Ternary alloy on the half-garnet lattice: how to share the energy among clusters

The infinite half-garnet lattice has sites (3,0,−2), (2,1,0), (−2,3,0), (0,2,1), (1,0,2), (0,−2,3), repeated with periods (4,4,4), (4,−4,4) and (−4,4,4), with metric R² = x² + y² + z². Each site holds an atom X, Y or Z. An X or Y has the energy −μ, and a pair of them has V, labelled by its symmetry class and species. Z has no energy.

class | R² | example | pairs per site
1 | 6 | (2,1,0) to (0,2,1) | 2

Bound the ground-state energy per site, E₀, for (V₁_XX, V₁_YY, V₁_XY, μ_X, μ_Y) = (3, 3, 1, 5, 3), (3, 2, 1, 1, 2) and (3, 1, 3, 7, 3).

With θ and P the fractions of sites and of ordered pairs that hold those species, the energy per site is E = 2V₁_XX P₁_XX + 2V₁_YY P₁_YY + 4V₁_XY P₁_XY − μ_X θ_X − μ_Y θ_Y. If a cluster's energy ε averages to E over its symmetry images, then E₀ ≥ min ε. Equal shares divide each coefficient by the number of such terms in the cluster. Optimized shares, from a linear program, move weight between terms that are congruent under the lattice's symmetries. Consistent marginals also allow differences of congruent products that are not in H, which average to zero too. Every bound is checked exactly on all states. The clusters need not be nested, and a site's letter also stands for its value.

sites | cluster | terms in θ_X, θ_Y, P₁_XX, P₁_YY, P₁_XY | states up to symmetry
3 | a (2,1,0), b (0,2,1), c (1,0,2) | 3, 3, 3, 3, 6 | 10
4 | a (2,1,0), b (−2,3,0), c (1,0,2), d (−1,4,2) | 4, 4, 2, 2, 4 | 27
5 | a (3,0,−2), b (4,2,−1), c (2,1,0), d (0,2,1), e (1,0,2) | 5, 5, 6, 6, 12 | 81
6 | a (−2,−3,−4), b (−4,−2,−3), c (−3,−4,−2), d (2,1,0), e (0,2,1), f (1,0,2) | 6, 6, 6, 6, 12 | 138
7 | a (3,0,−2), b (4,2,−1), c (2,1,0), d (−2,3,0), e (0,2,1), f (1,0,2), g (−1,4,2) | 7, 7, 9, 9, 18 | 1134

The 3-site cluster can be checked by hand. The table below lists its states up to symmetry, with their sums of the terms in θ_X, θ_Y, P₁_XX, P₁_YY, P₁_XY, and their energies.
For (3, 3, 1, 5, 3), equal shares for (θ_X, θ_Y, P₁_XX, P₁_YY, P₁_XY) are (−5/3, −1, 2, 2, 2/3), which gives ε₁ ≥ −2.
For (3, 2, 1, 1, 2), equal shares are (−1/3, −2/3, 2, 4/3, 2/3), which gives ε₂ ≥ −2/3.
For (3, 1, 3, 7, 3), equal shares are (−7/3, −1, 2, 2/3, 2), which gives ε₃ ≥ −8/3.

abc | sums of its terms | 3ε₁ | 3ε₂ | 3ε₃
ZZZ | 0, 0, 0, 0, 0 | 0 | 0 | 0
ZZX | 1, 0, 0, 0, 0 | −5 | −1 | −7
ZZY | 0, 1, 0, 0, 0 | −3 | −2 | −3
ZXX | 2, 0, 1, 0, 0 | −4 | 4 | −8
ZXY | 1, 1, 0, 0, 1 | −6 | −1 | −4
ZYY | 0, 2, 0, 1, 0 | 0 | 0 | −4
XXX | 3, 0, 3, 0, 0 | 3 | 15 | −3
XXY | 2, 1, 1, 0, 2 | −3 | 6 | 1
XYY | 1, 2, 0, 1, 2 | −1 | 3 | 1
YYY | 0, 3, 0, 3, 0 | 9 | 6 | −3

For (3, 3, 1, 5, 3), take species Y where x ≡ 0 mod 4; species X for 1, 3; otherwise species Z (6-site cell). Its moments (θ_X, θ_Y, P₁_XX, P₁_YY, P₁_XY) are (1/3, 1/3, 0, 0, 1/6), so E₀ ≤ −2. The table gives a lowest state of each cluster under equal shares, and its lower bounds. Gaps, in brackets, are relative to the ordering energy (a uniformly random configuration’s energy minus this one’s), −8/9 + 2 = 10/9. Consistent marginals gain nothing over optimized shares on these clusters. An entry “same” repeats the bound to its left.

sites | lowest state | equal | optimized
3 | ZXY | −2 | same
4 | ZZXX | −5/2 (45%) | same
5 | XYZXY | −38/15 (48%) | −2
6 | ZXYZXY | −2 | same
7 | XYZXZXY | −23/9 (50%) | −2

So E₀ = −2. On 5 sites equal shares pick XYZXY, which, averaged over the cluster's symmetries, gives ⟨aʸcˣ⟩ = 0 but ⟨aʸbˣ⟩ = 1/2 (aˣ is 1 if a holds X, and otherwise 0), although these are congruent.

For (3, 2, 1, 1, 2), take species Y where y ≡ 1 mod 2; otherwise species Z (6-site cell). Its moments are (0, 1/3, 0, 0, 0), so E₀ ≤ −2/3. Gaps, in brackets, are relative to the ordering energy, 5/9 + 2/3 = 11/9. Consistent marginals gain nothing over optimized shares on these clusters.

sites | lowest state | equal | optimized
3 | ZZY | −2/3 | same
4 | ZZYY | −1 (27%) | same
5 | ZYZZY | −4/5 (11%) | −2/3
6 | ZZYZZY | −2/3 | same
7 | ZYZZZYY | −6/7 (16%) | −2/3

So E₀ = −2/3. On 5 sites equal shares pick ZYZZY, which gives ⟨cʸ⟩ = 0 but ⟨aʸ⟩ = 1/2.

For (3, 1, 3, 7, 3), take species Z where z ≡ 1 mod 2; otherwise species X (6-site cell). Its moments are (2/3, 0, 1/3, 0, 0), so E₀ ≤ −8/3. Gaps, in brackets, are relative to the ordering energy, −10/9 + 8/3 = 14/9. Consistent marginals gain nothing over optimized shares on these clusters.

sites | lowest state | equal | optimized
3 | ZXX | −8/3 | same
4 | ZZXX | −7/2 (54%) | same
5 | XXZXX | −18/5 (60%) | −8/3
6 | ZXXZXX | −8/3 | same
7 | XXZXZXX | −11/3 (64%) | −8/3

So E₀ = −8/3. On 5 sites equal shares pick XXZXX, which gives ⟨aˣcˣ⟩ = 0 but ⟨aˣbˣ⟩ = 1.

The linear programs for the two largest clusters took 0.05 s on 6 sites and 0.5 s on 7 sites.